Delsarte–Yudin bounds for 116 pure states on ℂP² with the Coulomb repulsion 1/r

N = 116 pure states of a system with 3 levels act as classical particles. Unit vectors x and y have the distance r = √(1 − |⟨x,y⟩|²). The energy E sums 1/r over all 6670 pairs, and E₀ is its minimum.

Bounds are rounded outwards (lower ones down, upper ones up). Gaps come from the printed bounds, and shares of the gap are rounded so that they add up.

With t = |⟨x,y⟩|², a pair has f(t) = 1/(1 − t)^(1/2). The zonal polynomials of ℂP² are P₁ = (3t − 1)/2, P₂ = (10t² − 8t + 1)/3, P₃ = (35t³ − 45t² + 15t − 1)/4, P₄ = (126t⁴ − 224t³ + 126t² − 24t + 1)/5, P₅ = (462t⁵ − 1050t⁴ + 840t³ − 280t² + 35t − 1)/6, … By the addition theorem, each structure factor S_k = 1 + (1/58) Σ_pairs P_k(t) is a sum of squares. For h = Σ c_k P_k,
E = 6728 c₀ − 58 h(1) + Σ_pairs (f − h) + 58 Σ_(k≥1) c_k S_k,
so E₀ ≥ 6728 c₀ − 58 h(1) if h ≤ f and c₁, c₂, … ≥ 0.

Where should h touch f? The uniform moments are ⟨t^j⟩ = 1/3, 1/6, 1/10, 1/15, 1/21, 1/28, 1/36, … If S₁ to S_m vanished, a particle's 115 partners would have Σ t^j = 116⟨t^j⟩ − 1 = 113/3, 55/3, 53/5, 101/15, 95/21, 22/7, 20/9, … up to j = m. Rule m, the Gauss or Radau quadrature for these sums, puts w partners at each root t of a polynomial. As f's derivatives are nonnegative, its Hermite interpolant there is an h ≤ f. Each has c_k ≥ 0, and proves E₀ ≥ 58 Σ w f. The last column is the rule's own 1 + Σ w P_(m+1)(t), which no real configuration can make negative. All entries are calculated from the unrounded t and w.
m | polynomial | t (w) | f(t) | lower bound | S_(m+1)
1 | 345t − 113 | 0.328 (115) | 1.219 | 8133 | −20
2 | t(113t − 55) | 0 (37.61), 0.487 (77.39) | 1.000, 1.396 | 8446 | −15
3 | 535t² − 410t + 49 | 0.148 (71.11), 0.618 (43.89) | 1.083, 1.618 | 8588.3 | −7.3
4 | t(245t² − 230t + 43) | 0 (17.98), 0.258 (67.1), 0.681 (29.92) | 1.000, 1.161, 1.771 | 8632.6 | −4.9
5 | 350t³ − 405t² + 120t − 7 | 0.077 (41.17), 0.361 (51.94), 0.719 (21.89) | 1.041, 1.251, 1.886 | 8649.38 | −1.2
6 | t(392t³ − 483t² + 162t − 13) | 0 (7.14), 0.117 (41.16), 0.389 (46.26), 0.726 (20.44) | 1.000, 1.064, 1.279, 1.909 | 8651.21 | 3.2
At m = 7, 1008t⁴ − 392t³ − 567t² + 258t − 17 has a root outside (0, 1). Rule 6 has S₈ = 3.8, S₉ = −3.4, S₁₀ = 2.0, S₁₁ = 1.1, S₁₂ = 1.2.

For an explicit h of degree 4, round the nodes to 0, 0.3, 0.3, 0.7, 0.7 (doubled where h is tangent). Calculated unrounded and shown to 5 decimals, f's divided differences are
order 0: 1, 1.19523, 1.19523, 1.82574, 1.82574
order 1: 0.65076, 0.85373, 1.57628, 3.0429
order 2: 0.67658, 1.80637, 3.66655
order 3: 1.61399, 4.65045
order 4: 4.33779
h = 1 + 0.65076t + 0.67658t(t − 0.3) + 1.61399t(t − 0.3)² + 4.33779t(t − 0.3)²(t − 0.7)
= 1 + 0.31977t + 1.92045t² − 4.02514t³ + 4.33779t⁴
= 1.31334 + 0.94936 P₁ + 0.69673 P₂ + 0.42131 P₃ + 0.17213 P₄.
Here f − h = t(t − 0.3)²(t − 0.7)² f⁽⁵⁾(ξ)/120 ≥ 0, h(1) = 3.5529 and E₀ ≥ 8630.

Rule 6 violates S₉ ≥ 0. Linear programs go further, with h ≤ f proved in interval arithmetic.
degree | k > 6 held at S_k ≈ 0 | nearest shells t (w) with w ≥ 0.01, uncertified | lower bound | next S_k ≤ −0.002 (k ≤ 22) | seconds
9 | 9 | 0.181 (29.01), 0.405 (41.12), 0.727 (20.01) | 8651.51 | S₁₀ = −1.3 | 0.04
10 | 9, 10 | 0.241 (25.81), 0.42 (35.1), 0.728 (19.73) | 8651.65 | S₁₃ = −0.18 | 0.04
13 | 9, 10, 13 | 0.243 (25.71), 0.421 (34.91), 0.728 (19.73) | 8651.65 | S₁₆ = −0.089 | 0.04
16 | 9, 10, 13, 16 | 0.243 (25.67), 0.421 (34.88), 0.728 (19.72) | 8651.65 | – | 0.05

The best of 713 numerical descents has, numerically, 63 kinds of site, with t from 9×10⁻⁶ to 0.788. Its verified energy gives 8651.65 ≤ E₀ ≤ 8654.05. Random positions average 8893.3, so the correlation energy (the amount that the upper bound saves) is 239.3. Relative to the correlation energy, the gap is 218% at degree 1, 87% at 2, 27% at 3, 9.0% at 4, 2.0% at 5, 1.2% at 6, 1.1% at 9, 1.0% at 10, 1.0% at 13 and 1.0% at 16.

Of the remaining gap of 2.40, Σ (f − h) supplies 38.9% (all shares are uncertified, and from unrounded values). Here the trial's pairs are assigned to the relaxed optimum's nearest shell in t:
r | partners, relaxed | partners, trial | share of gap
0.521 | 19.7 | 20.21 | 33.4%
0.761 | 34.9 | 33.88 | 5.0%
0.870 | 25.7 | 25.33 | 0.4%
0.961 | 31.0 | 27.66 | 0.1%
0.988 | 1.61 | 6.64 | under 0.1%
1.000 | 2.15 | 1.29 | under 0.1%
The S_k supply 61.1%, with 6.4% from those that the next table leaves out. Forbidding P_k at degree 16 adds the last column to the relative gap. A 0 means zero within the solvers' tolerance.
k | c_k | relaxed S_k | trial S_k | share of gap | loss
1 | 0.982 | 0 | 1.1×10⁻⁵ | under 0.1% | 650%
2 | 0.786 | 0 | 6.4×10⁻⁵ | 0.1% | 179%
4 | 0.320 | 0 | 0.010 | 8.1% | 22%
5 | 0.138 | 0 | 0.035 | 11.8% | 7.4%
6 | 0.0345 | 0 | 0.38 | 31.6% | 0.46%
7 | 0 | 3.9 | 3.5 | 0% | 0
8 | 0 | 1.4 | 0.95 | 0% | 0
9 | 0.00386 | 0 | 0.33 | 3.1% | 0.18%

No slack term can exceed the gap, so a ground state has every r ≥ 0.16 (by interval bounds on the last f − h; the trial's least is 0.460) and S₁ ≤ 2.40/(58c₁) ≤ 0.043.